Interstitial ordering on the simple cubic lattice, with V₁, V₂, V₃ and W

The infinite simple cubic lattice consists of the integer points (x, y, z), with metric R² = x² + y² + z². Each site has an occupation n = 0 or 1, and H = Σ V nᵢnⱼ + Σ W nᵢnⱼnₖ, counting each pair once, with couplings labelled by symmetry class. The particles model guest atoms in the tetrahedral holes of an fcc metal, ignoring any lower symmetry of the host. W acts on every image of the right triangle (0,0,0), (1,1,0), (0,0,1) (24 per site).

class | R² | example | pairs per site
1 | 1 | (0,0,0) to (1,0,0) | 3
2 | 2 | (0,0,0) to (1,1,0) | 6
3 | 3 | (0,0,0) to (1,1,1) | 4

Bound the least energy per site E₀ at each filling θ from 0 to 1, for (V₁, V₂, V₃, W) = (12, 7, 7, 2) and (4, 2, 1, 1).

With spatial averages θ = ⟨n⟩, P = ⟨nᵢnⱼ⟩ and T = ⟨nᵢnⱼnₖ⟩, the energy per site is E = 3V₁P₁ + 6V₂P₂ + 4V₃P₃ + 24WT. An inequality that holds in every state of a small cluster can be averaged over all the cluster's symmetry images. That makes it a linear constraint on these moments in any configuration, periodic or not. Below, a, b, c, … are the values on a cluster's sites, in order, and brackets give the classes of their pairs. Coexisting domains of two structures attain the chord between their points (θ, E). Kanamori's method proves a chord to be E₀ by writing E minus the chord as a sum of nonnegative terms.

For (12, 7, 7, 2), E = 36P₁ + 42P₂ + 28P₃ + 48T. A search of periodic cells suggests these structures, with moments (θ, P₁, P₂, P₃, T):
I: the empty lattice; (0, 0, 0, 0, 0); E = 0
II: particles only at (0,0,0), with periods (2,0,0), (0,2,0), (0,0,2) (8-site cell); (1/8, 0, 0, 0, 0); E = 0
III: particles only at (0,0,0), with periods (1,0,0), (0,2,0), (0,0,2) (4-site cell); (1/4, 1/12, 0, 0, 0); E = 3
IV: particles only at (0,0,0), (1,0,0), (0,0,1), with periods (2,0,0), (0,2,0), (0,0,2) (8-site cell); (3/8, 1/6, 1/12, 0, 0); E = 19/2
V: particles only where z ≡ 0 mod 2 (2-site cell); (1/2, 1/3, 1/6, 0, 0); E = 19
VI: vacancies only at (0,0,0), (0,1,0), (0,0,1), with periods (2,0,0), (0,2,0), (0,0,2) (8-site cell); (5/8, 5/12, 1/3, 1/4, 1/8); E = 42
VII: vacancies only at (0,0,0), with periods (1,0,0), (0,2,0), (0,0,2) (4-site cell); (3/4, 7/12, 1/2, 1/2, 1/3); E = 72
VIII: vacancies only at (0,0,0), with periods (2,0,0), (0,2,0), (0,0,2) (8-site cell); (7/8, 3/4, 3/4, 3/4, 5/8); E = 219/2
IX: the full lattice; (1, 1, 1, 1, 1); E = 154

Chord I–II is exact, as E = 36P₁ + 42P₂ + 28P₃ + 48T ≥ 0.
On the cube a (0,0,0), b (1,0,0), c (0,1,0), d (1,1,0), e (0,0,1), f (1,0,1), g (0,1,1), k (1,1,1) [ab, ac, ae, bd, bf, cd, cg, dk, ef, eg, fk, gk in class 1; ad, af, ag, bc, be, bk, ce, ck, df, dg, ek, fg in 2; ak, bg, cf, de in 3], the integer N = a+b+c+d+e+f+g+k has ⟨N⟩ = 8θ and ⟨N²⟩ = 8θ + 24P₁ + 24P₂ + 8P₃, so (N−1)(N−2) ≥ 0 gives L₁ = 1 − 8θ + 12P₁ + 12P₂ + 4P₃ ≥ 0.
Chord II–III is exact, as E − (24θ − 3) = 3L₁ + 6P₂ + 16P₃ + 48T ≥ 0.
On the regular tetrahedron a (0,0,0), b (1,1,0), c (1,0,1), d (0,1,1) [all pairs in class 2], N = a+b+c+d has ⟨N⟩ = 4θ and ⟨N²⟩ = 4θ + 12P₂, so (N−1)(N−2) ≥ 0 gives L₂ = 1 − 4θ + 6P₂ ≥ 0.
On the sites of L₁, N = a+b+c+d+e+f+g+k has ⟨N⟩ = 8θ and ⟨N²⟩ = 8θ + 24P₁ + 24P₂ + 8P₃, so (N−2)(N−3) ≥ 0 gives L₃ = 3 − 16θ + 12P₁ + 12P₂ + 4P₃ ≥ 0.
Chord III–IV is exact, as E − (52θ − 10) = L₂ + 3L₃ + 16P₃ + 48T ≥ 0.
On the octahedron a (0,0,0), b (0,1,0), c (1,1,0), d (0,0,1), e (1,0,1), f (1,1,1) [ab, ad, bc, cf, de, ef in 1; ac, ae, bd, bf, ce, df in 2; af, be, cd in 3], N = a+b+c+d+e+f has ⟨N⟩ = 6θ and ⟨N²⟩ = 6θ + 12P₁ + 12P₂ + 6P₃, so (N−2)(N−3) ≥ 0 gives L₄ = 1 − 4θ + 2P₁ + 2P₂ + P₃ ≥ 0.
Chord IV–V is exact, as E − (76θ − 19) = L₂ + 18L₄ + 10P₃ + 48T ≥ 0.
On (0,0,0), (1,1,1) [in class 3], L₅ = ⟨(1−a)(1−b)⟩ = 1 − 2θ + P₃ ≥ 0.
On the sites of L₂, N = a+b+c+d has ⟨N⟩ = 4θ and ⟨N²⟩ = 4θ + 12P₂, so (N−2)(N−3) ≥ 0 gives L₆ = 3 − 8θ + 6P₂ ≥ 0.
On the rectangle a (0,0,0), b (1,1,0), c (0,0,1), d (1,1,1), add these lines, whose means follow the arrows:
  a + b + c + d → 4θ
  −2(ac + bd) → −4P₁
  −2(ab + cd) → −4P₂
  −2(ad + bc) → −4P₃
  3(abc + abd + acd + bcd) → 12T
Over 2⁴ states the least sum is 0, so L₇ = θ − P₁ − P₂ − P₃ + 3T ≥ 0.
On the sites of L₄, N = a+b+c+d+e+f has ⟨N⟩ = 6θ and ⟨N²⟩ = 6θ + 12P₁ + 12P₂ + 6P₃, so (N−3)(N−4) ≥ 0 gives L₈ = 2 − 6θ + 2P₁ + 2P₂ + P₃ ≥ 0.
Chord V–VI is exact, as E − (184θ − 73) = 18L₅ + L₆ + 16L₇ + 26L₈ ≥ 0.
On (0,0,0), (1,1,0), (0,0,1) [ac in 1; ab in 2; abc in T], L₉ = ⟨a(1−b)(1−c)⟩ = θ − P₁ − P₂ + T ≥ 0.
On the sites of L₁, N = a+b+c+d+e+f+g+k has ⟨N⟩ = 8θ and ⟨N²⟩ = 8θ + 24P₁ + 24P₂ + 8P₃, so (N−5)(N−6) ≥ 0 gives L₁₀ = 15 − 40θ + 12P₁ + 12P₂ + 4P₃ ≥ 0.
Chord VI–VII is exact, as E − (240θ − 108) = L₆ + 48L₉ + 7L₁₀ ≥ 0.
On (0,0,0), (1,1,0) [in class 2], L₁₁ = ⟨(1−a)(1−b)⟩ = 1 − 2θ + P₂ ≥ 0.
On the sites of L₁, N = a+b+c+d+e+f+g+k has ⟨N⟩ = 8θ and ⟨N²⟩ = 8θ + 24P₁ + 24P₂ + 8P₃, so (N−6)(N−7) ≥ 0 gives L₁₂ = 21 − 48θ + 12P₁ + 12P₂ + 4P₃ ≥ 0.
Chord VII–VIII is exact, as E − (300θ − 153) = 48L₉ + 6L₁₁ + 7L₁₂ ≥ 0.
On (0,0,0), (1,0,0) [in class 1], L₁₃ = ⟨(1−a)(1−b)⟩ = 1 − 2θ + P₁ ≥ 0.
Chord VIII–IX is exact, as E − (356θ − 202) = 28L₅ + 48L₉ + 90L₁₁ + 84L₁₃ ≥ 0.

So at chemical potential μ the ground state has θ = 1/8 for 0 < μ < 24, θ = 1/4 for 24 < μ < 52, θ = 3/8 for 52 < μ < 76, θ = 1/2 for 76 < μ < 184, θ = 5/8 for 184 < μ < 240, θ = 3/4 for 240 < μ < 300 and θ = 7/8 for 300 < μ < 356. A linear program at fixed θ also bounds E₀, starting from the range that the one-site moment leaves each term alone (Fréchet's inequalities). The table gives its bound at the θ of II, III, IV, V, VI, VII and VIII as larger clusters are admitted, and the worst gap there, relative to the 27/2 by which V beats a random arrangement with the same θ, which has E = 65/2.

θ | 1/8 | 1/4 | 3/8 | 1/2 | 5/8 | 3/4 | 7/8 | gap
each term alone (Fréchet) | 0 | 0 | 0 | 0 | 53/2 | 65 | 219/2 | 141%
plus L on ≤ 3 sites | 0 | 0 | 0 | 0 | 53/2 | 65 | 219/2 | 141%
plus L on ≤ 4 sites | 0 | 0 | 7/2 | 7 | 100/3 | 65 | 219/2 | 89%
plus L on ≤ 6 sites | 0 | 0 | 19/2 | 19 | 42 | 65 | 219/2 | 52%
plus L on ≤ 8 sites | 0 | 3 | 19/2 | 19 | 42 | 72 | 219/2 | 0

For (4, 2, 1, 1), E = 12P₁ + 12P₂ + 4P₃ + 24T. The candidates are:
I: θ = 0, E = 0
II: θ = 1/8, E = 0
X: particles only at (0,0,0), with periods (1,1,1), (1,−1,1), (−1,1,1) (4-site cell); (1/4, 0, 0, 1/4, 0); E = 1
XI: particles only at (0,0,0), (1,1,0), (1,0,1), with periods (2,0,0), (0,2,0), (0,0,2) (8-site cell); (3/8, 0, 1/4, 0, 0); E = 3
XII: particles only where x + y + z ≡ 0 mod 2 (2-site cell); (1/2, 0, 1/2, 0, 0); E = 6
XIII: vacancies only at (0,0,0), (1,1,0), (1,0,1), with periods (2,0,0), (0,2,0), (0,0,2) (8-site cell); (5/8, 1/4, 1/2, 1/4, 1/8); E = 13
XIV: vacancies only where 2x + 2y + z ≡ 0 mod 4 (4-site cell); (3/4, 1/2, 7/12, 1/2, 1/3); E = 23
VIII: θ = 7/8, E = 36
IX: θ = 1, E = 52

Chord I–II is exact, as E = 12P₁ + 12P₂ + 4P₃ + 24T ≥ 0.
Chord II–X is exact, as E − (8θ − 1) = L₁ + 24T ≥ 0.
Chord X–XI is exact, as E − (16θ − 3) = L₃ + 24T ≥ 0.
On the sites of L₁, N = a+b+c+d+e+f+g+k has ⟨N⟩ = 8θ and ⟨N²⟩ = 8θ + 24P₁ + 24P₂ + 8P₃, so (N−3)(N−4) ≥ 0 gives L₁₄ = 3 − 12θ + 6P₁ + 6P₂ + 2P₃ ≥ 0.
Chord XI–XII is exact, as E − (24θ − 6) = 2L₁₄ + 24T ≥ 0.
Chord XII–XIII is exact, as E − (56θ − 22) = 2L₅ + 8L₇ + 10L₈ ≥ 0.
On the cube a (0,0,0), b (1,0,0), c (0,1,0), d (1,1,0), e (0,0,1), f (1,0,1), g (0,1,1), k (1,1,1), add:
  −2(a + b + c + d + e + f + g + k) → −16θ
  −3(ak + bg + cf + de) → −12P₃
  abg + abk + acf + ack + ade + adk + aek + afk + agk + bcf + bcg + bde + bdg + beg + bfg + bgk + cde + cdf + cef + cfg + cfk + def + deg + dek → 24T
Over 2⁸ states the least sum is −10, so L₁₅ = 5 − 8θ − 6P₃ + 12T ≥ 0.
Chord XIII–XIV is exact, as E − (80θ − 37) = 12L₅ + L₁₀ + 2L₁₅ ≥ 0.
On a cluster of 8 sites, optimized weights (not listed), checked on all 2⁸ states, give L₁₆ = 1 + 46θ − 30P₁ − 30P₂ − 50P₃ + 66T ≥ 0.
Chord XIV–VIII is exact, as E − (104θ − 55) = (160/11)L₅ + (21/11)L₁₂ + (4/11)L₁₆ ≥ 0.
Chord VIII–IX is exact, as E − (128θ − 76) = 4L₅ + 24L₉ + 36L₁₁ + 36L₁₃ ≥ 0.
So θ = 1/8 for 0 < μ < 8, θ = 1/4 for 8 < μ < 16, θ = 3/8 for 16 < μ < 24, θ = 1/2 for 24 < μ < 56, θ = 5/8 for 56 < μ < 80, θ = 3/4 for 80 < μ < 104 and θ = 7/8 for 104 < μ < 128.

The searches whose results were kept took 2 s.